Li₃Be¹²⁺ as a long rectangle: a lower bound from the local energy of a combination of Slater functions

An electron moves around these fixed nuclei, with positions (x, y, z) in bohr:
  1: charge 4 at (0.372, 0.186, 0)
  2: charge 3 at (0.372, −0.314, 0)
  3: charge 3 at (−0.628, 0.186, 0)
  4: charge 3 at (−0.628, −0.314, 0)
E is the ground-state energy. In atomic units, without the constant repulsion between the nuclei, H = −∇²/2 + V, where V is the sum over the nuclei of −(charge)/(distance from the nucleus). Write Δ for ∇².
A variational calculation with many Gaussians gives E ≈ −20.66 (computed). The task is to prove a lower bound without a basis set.

Terms that are alike share a coefficient, and are written as sums:
  Σ is over all the nuclei
  Σ_A is over nucleus 1
  Σ_C is over nucleus 3
  Σ_D is over nucleus 4
  Σ_K is over the pair (1, 2), 0.50 apart
  Σ_L is over the pair (3, 4), 0.50 apart
  Σ_M is over the pair (1, 3), 1.0 apart
  Σ_N is over the pair (2, 4), 1.0 apart
  Σ_O is over the pair (1, 4), 1.1 apart
  Σ_P is over the pair (2, 3), 1.1 apart
Inside a sum, a is the electron's distance from the first nucleus and b from the second. So |∇a| = 1 and Δa = 2/a, and c = ∇a·∇b is the cosine of the angle between the directions to the two nuclei. Also r² = x² + y² + z².

For a positive function P, which may have cusps but no kink across a surface, the local energy of φ = P is
  W = Hφ/φ = V − ΔP/(2P).
For any state ψ, integration by parts gives ⟨ψ|H − W|ψ⟩ = ∫|∇ψ − ψ∇φ/φ|²/2 ≥ 0, so E ≥ inf W (Barta's inequality). If P is a linear combination of fixed functions, W ≥ a given bound is one linear constraint on the coefficients for each point, so the best bound comes from linear programs, and needs no integrals. Only a few constraints are active. Adding a multiple of f to P changes W at the rate ((V − W)f − Δf/2)/P. The sum of these rates, weighted by the active constraints' Lagrange multipliers, is the rate at which the best bound starts to change, so it gives the coefficient's sign. The exception is an f that outgrows P far away, as a negative coefficient would then make P negative. Limits are for ε → 0⁺. Where W diverges, the constraint is that its leading coefficient is not negative, and the rates are those of that coefficient. The rates use the printed coefficients. Multipliers and optimized values are only computed. The multipliers add up to 1, apart from those where W diverges, and negligible ones are left out. “Proved” means that P > 0 and W ≥ the bound were verified for all configurations by interval arithmetic on boxes, with 1/r as a coordinate far away, and with each pole bounded through its coefficient. Proved bounds are rounded down, and the gaps and their percentages come from the bounds and E as printed.

Far away, W tends to −k²/2 if P falls off as exp(−kr), so the bound can only approach E if k ≤ √(−2E) ≈ 6.43. Start with equal orbitals on all the nuclei, P = Σ(exp(−5.7a)). At a nucleus, W has a pole with coefficient 5.7/P minus the charge. For one nucleus of each kind:
  nucleus 1: P ≈ 1.063, coefficient 1.362
  nucleus 2: P ≈ 1.063, coefficient 2.362
  nucleus 3: P ≈ 1.063, coefficient 2.362
  nucleus 4: P ≈ 1.063, coefficient 2.362
No pole is negative, and E ≥ −29.4 is proved, which leaves a gap of 8.7 to the computed E. W is lowest at (−0.1, −0.04, 0), 0.52 from nucleus 1, which is constraint (1).

Each new term comes from a scan of simple ones, with exponents and constants sized from the variational calculation. Every candidate in turn is added, with all the coefficients roughly optimized, and is set aside if that fails or makes them very large. One of the rest is picked by how close its bound comes to the computed E, with a penalty for a long formula. The other candidates shown are sampled afterwards, favouring those that gain, but leaving out any that beat it or nearly tie. Pairs of the candidates shown are tried too, though some may be skipped. A pair is kept only if it looks clearly better than those tried that include the term picked and have no tiny coefficient. The search also tries dropping a term that it added earlier. These tries are reported only when they are adopted.

Round 1. About 200 candidates are tried for a term βf, including these:
  f = y exp(−5.7√(0.3 + r²))/(0.3 + r²), Δf = (−28.5y/((0.3 + r²)√(0.3 + r²)) − 10y/(0.3 + r²)² + 32.49r²y/(0.3 + r²)² + 28.5r²y/((0.3 + r²)²√(0.3 + r²)) + 8r²y/(0.3 + r²)³) exp(−5.7√(0.3 + r²)).
  f = Σ_D(exp(−10a)), Δf = Σ_D((100 − 20/a) exp(−10a)).
  f = Σ_A(a exp(−5.7a)), Δf = Σ_A((2/a − 22.8 + 32.49a) exp(−5.7a)). It outgrows P far away, so β ≥ 0.
  f = Σ_N(exp(−1.14a − 4.56b)), Δf = Σ_N((−2.28/a − 9.12/b + 1.2996(17 + 8c)) exp(−1.14a − 4.56b)).
  f = Σ_O(exp(−4.56a − 1.14b)), Δf = Σ_O((−9.12/a − 2.28/b + 1.2996(17 + 8c)) exp(−4.56a − 1.14b)).
  f = Σ_P((a − b) exp(−5.7a)), Δf = Σ_P((2/a − 11.4(a − b)/a − 2/b + 11.4(c − 1) + 32.49(a − b)) exp(−5.7a)).
  f = Σ_O(ab exp(−5a − 5b)), Δf = Σ_O((2a/b + 2b/a − 10a(2 + c) − 10b(2 + c) + 2c + 50ab(1 + c)) exp(−5a − 5b)).
With all the coefficients optimized again:
  f | rate at (1) | best β | bound
  y exp(−5.7√(0.3 + r²))/(0.3 + r²) | −1.5 | no gain (meaning under about 1% of what is left to gain)
  Σ_D(exp(−10a)) | −0.43 | −0.36 | −29.2
  Σ_A(a exp(−5.7a)) | 1.2 | 1.4 | −28.2
  Σ_N(exp(−1.14a − 4.56b)) | 1.6 | 1.9 | −28.2
  Σ_O(exp(−4.56a − 1.14b)) | 3.0 | 3.4 | −26.5
  Σ_P((a − b) exp(−5.7a)) | 3.0 | 0.62 | −27.9
  Σ_O(ab exp(−5a − 5b)) | 0.14 | 250 | −27.3
Keep Σ_O(exp(−4.56a − 1.14b)), so that P = Σ(exp(−5.7a)) + β Σ_O(exp(−4.56a − 1.14b)).
With β = 3, E ≥ −26.5 is proved, which leaves a gap of 5.8.
At the optimum, the active constraint is:
  (1) (0.39, −0.09, 0), 0.22 from nucleus 2: multiplier 1

Round 2. About 200 candidates are tried for a term γf, including these:
  f = Σ_A(a² exp(−15a)), Δf = Σ_A((6 − 90a + 225a²) exp(−15a)).
  f = Σ_P(exp(−4.56a − 1.14b)), Δf = Σ_P((−9.12/a − 2.28/b + 1.2996(17 + 8c)) exp(−4.56a − 1.14b)).
  f = Σ_L((a − b) exp(−5.7a)), Δf = Σ_L((2/a − 11.4(a − b)/a − 2/b + 11.4(c − 1) + 32.49(a − b)) exp(−5.7a)).
  f = Σ_A(a² exp(−10a)), Δf = Σ_A((6 − 60a + 100a²) exp(−10a)).
  f = Σ_M(exp(−5.7a)/(1 + b)), Δf = Σ_M((−11.4/(a(1 + b)) + 32.49/(1 + b) − 2/(b(1 + b)²) + 11.4c/(1 + b)² + 2/(1 + b)³) exp(−5.7a)).
  f = Σ_C(a exp(−5.7a)), Δf = Σ_C((2/a − 22.8 + 32.49a) exp(−5.7a)). It outgrows P far away, so γ ≥ 0.
  f = Σ_C(a² exp(−10a)), Δf = Σ_C((6 − 60a + 100a²) exp(−10a)).
With all the coefficients optimized again:
  f | rate at (1) | best γ | bound
  Σ_A(a² exp(−15a)) | 0.0063 | 25 | −26.4
  Σ_P(exp(−4.56a − 1.14b)) | 0.61 | 2.4 | −25.8
  Σ_L((a − b) exp(−5.7a)) | 0.0014 | no gain
  Σ_A(a² exp(−10a)) | 0.078 | 14 | −26.0
  Σ_M(exp(−5.7a)/(1 + b)) | −0.45 | −2.9 | −25.5
  Σ_C(a exp(−5.7a)) | −0.046 | no gain
  Σ_C(a² exp(−10a)) | −0.0012 | no gain
Keep Σ_M(exp(−5.7a)/(1 + b)), so that P = Σ(exp(−5.7a)) + β Σ_O(exp(−4.56a − 1.14b)) + γ Σ_M(exp(−5.7a)/(1 + b)).
With γ = −3 and β = 8, E ≥ −25.6 is proved, which leaves a gap of 4.9.
At the optimum, the active constraints are:
  (1) (−0.46, −0.05, 0), 0.29 from nucleus 3: multiplier 1
  (2) (0.372 + ε, 0.186, 0), on nucleus 1: the coefficient of 1/ε in W, multiplier 0.19

Round 3. About 200 candidates are tried for a term δf, including these:
  f = Σ_K(exp(−2.85a − 5.7b)), Δf = Σ_K((−5.7/a − 11.4/b + 8.1225(5 + 4c)) exp(−2.85a − 5.7b)).
  f = Σ_L(ab exp(−2.85a − 2.85b)), Δf = Σ_L((2a/b + 2b/a − 5.7a(2 + c) − 5.7b(2 + c) + 2c + 16.245ab(1 + c)) exp(−2.85a − 2.85b)). It outgrows P far away, so δ ≥ 0.
  f = x² exp(−5.7√(0.3 + r²))/(0.3 + r²), Δf = (2/(0.3 + r²) − 39.9x²/((0.3 + r²)√(0.3 + r²)) − 14x²/(0.3 + r²)² + 32.49r²x²/(0.3 + r²)² + 28.5r²x²/((0.3 + r²)²√(0.3 + r²)) + 8r²x²/(0.3 + r²)³) exp(−5.7√(0.3 + r²)).
  f = Σ_M(ab exp(−2.85a − 2.85b)), Δf = Σ_M((2a/b + 2b/a − 5.7a(2 + c) − 5.7b(2 + c) + 2c + 16.245ab(1 + c)) exp(−2.85a − 2.85b)). It outgrows P far away, so δ ≥ 0.
  f = Σ_N((a + b)² exp(−2.85a − 2.85b)), Δf = Σ_N((4(a + b)/a − 5.7(a + b)²/a + 4(a + b)/b − 5.7(a + b)²/b + 4(1 + c) − 22.8(1 + c)(a + b) + 16.245(1 + c)(a + b)²) exp(−2.85a − 2.85b)). It outgrows P far away, so δ ≥ 0.
  f = Σ_A(a exp(−5.7a)). It outgrows P far away, so δ ≥ 0.
  f = Σ_D(exp(−5.7a)/(0.3 + a)), Δf = Σ_D((−11.4/(a(0.3 + a)) + 32.49/(0.3 + a) − 2/(a(0.3 + a)²) + 11.4/(0.3 + a)² + 2/(0.3 + a)³) exp(−5.7a)).
With all the coefficients optimized again:
  f | rates at (1), (2) | weighted sum | best δ | bound
  Σ_K(exp(−2.85a − 5.7b)) | −0.033, −0.040 | −0.041 | no gain
  Σ_L(ab exp(−2.85a − 2.85b)) | 0.18, −0.0061 | 0.18 | 1.9 | −25.2
  x² exp(−5.7√(0.3 + r²))/(0.3 + r²) | 0.24, −0.013 | 0.24 | 7.9 | −24.8
  Σ_M(ab exp(−2.85a − 2.85b)) | 0.042, −0.032 | 0.036 | 3.4 | −25.4
  Σ_N((a + b)² exp(−2.85a − 2.85b)) | 0.27, −0.059 | 0.26 | 1.1 | −25.3
  Σ_A(a exp(−5.7a)) | −0.092, −0.56 | −0.20 | no gain
  Σ_D(exp(−5.7a)/(0.3 + a)) | −4.3, −0.0027 | −4.3 | −0.12 | −25.1
Keep x² exp(−5.7√(0.3 + r²))/(0.3 + r²), so that P = Σ(exp(−5.7a)) + β Σ_O(exp(−4.56a − 1.14b)) + γ Σ_M(exp(−5.7a)/(1 + b)) + δx² exp(−5.7√(0.3 + r²))/(0.3 + r²).
With δ = 8, γ = −3 and β = 8.3, E ≥ −24.9 is proved, which leaves a gap of 4.2.

Round 4. So far k = 5.7. Try other values in P = Σ(exp(−ka)) + β Σ_O(exp(−0.8ka − 0.2kb)) + γ Σ_M(exp(−ka)/(1 + b)) + δx² exp(−k√(0.3 + r²))/(0.3 + r²), optimizing the coefficients for each:
  k = 4.6: −25.4
  k = 5.1: −24.8
  k = 5.5: −24.6
  k = 5.7: −24.8
  k = 6: −25.3
  k = 6.4: −26.1
Keep k = 5.5, so that P = Σ(exp(−5.5a)) + β Σ_O(exp(−4.4a − 1.1b)) + γ Σ_M(exp(−5.5a)/(1 + b)) + δx² exp(−5.5√(0.3 + r²))/(0.3 + r²).
With δ = 6, γ = −2.3 and β = 6, E ≥ −24.7 is proved, which leaves a gap of 4.0.
At the optimum, the active constraints are:
  (1) (0.41, −0.1, 0), 0.22 from nucleus 2: multiplier 0.75
  (2) (−0.02, −0.27, 0), 0.39 from nucleus 2: multiplier 0.25
  (3) (0.372 + ε, 0.186, 0), on nucleus 1: the coefficient of 1/ε in W, multiplier 1.2

Round 5. About 200 candidates are tried for a term ηf, including these:
  f = Σ_O(exp(−5.5a)/(0.3 + b)), Δf = Σ_O((−11/(a(0.3 + b)) + 30.25/(0.3 + b) − 2/(b(0.3 + b)²) + 11c/(0.3 + b)² + 2/(0.3 + b)³) exp(−5.5a)).
  f = Σ_L(exp(−1.1a − 4.4b)), Δf = Σ_L((−2.2/a − 8.8/b + 1.21(17 + 8c)) exp(−1.1a − 4.4b)).
  f = Σ_P(ab exp(−5a − 5b)), Δf = Σ_P((2a/b + 2b/a − 10a(2 + c) − 10b(2 + c) + 2c + 50ab(1 + c)) exp(−5a − 5b)).
  f = Σ_P((a − b) exp(−5.5a)), Δf = Σ_P((2/a − 2/b − 22 + 11b/a + 30.25a − 30.25b + 11c) exp(−5.5a)).
With all the coefficients optimized again:
  f | rates at (1), (2), (3) | weighted sum | best η | bound
  Σ_O(exp(−5.5a)/(0.3 + b)) | −0.75, 0.022, 0.61 | 0.18 | 3.2 | −24.3
  Σ_L(exp(−1.1a − 4.4b)) | −0.061, −0.32, −0.0057 | −0.13 | no gain
  Σ_P(ab exp(−5a − 5b)) | −0.000093, 0.036, −0.00065 | 0.0082 | 240 | −23.8
  Σ_P((a − b) exp(−5.5a)) | 0.36, 2.8, 0.075 | 1.1 | 0.49 | −24.3
Keep Σ_P(ab exp(−5a − 5b)), so that P = Σ(exp(−5.5a)) + β Σ_O(exp(−4.4a − 1.1b)) + γ Σ_M(exp(−5.5a)/(1 + b)) + δx² exp(−5.5√(0.3 + r²))/(0.3 + r²) + η Σ_P(ab exp(−5a − 5b)).
With η = 200, δ = 15, γ = −1.4 and β = 4, E ≥ −23.9 is proved, which leaves a gap of 3.2.
The search went further, but those steps are left out, as each gained little or was not proved.

In all, P = Σ(exp(−5.5a)) + 4 Σ_O(exp(−4.4a − 1.1b)) − 1.4 Σ_M(exp(−5.5a)/(1 + b)) + 15x² exp(−5.5√(0.3 + r²))/(0.3 + r²) + 200 Σ_P(ab exp(−5a − 5b))
gives E ≥ −23.9. The gap is 16% of the binding energy, −E.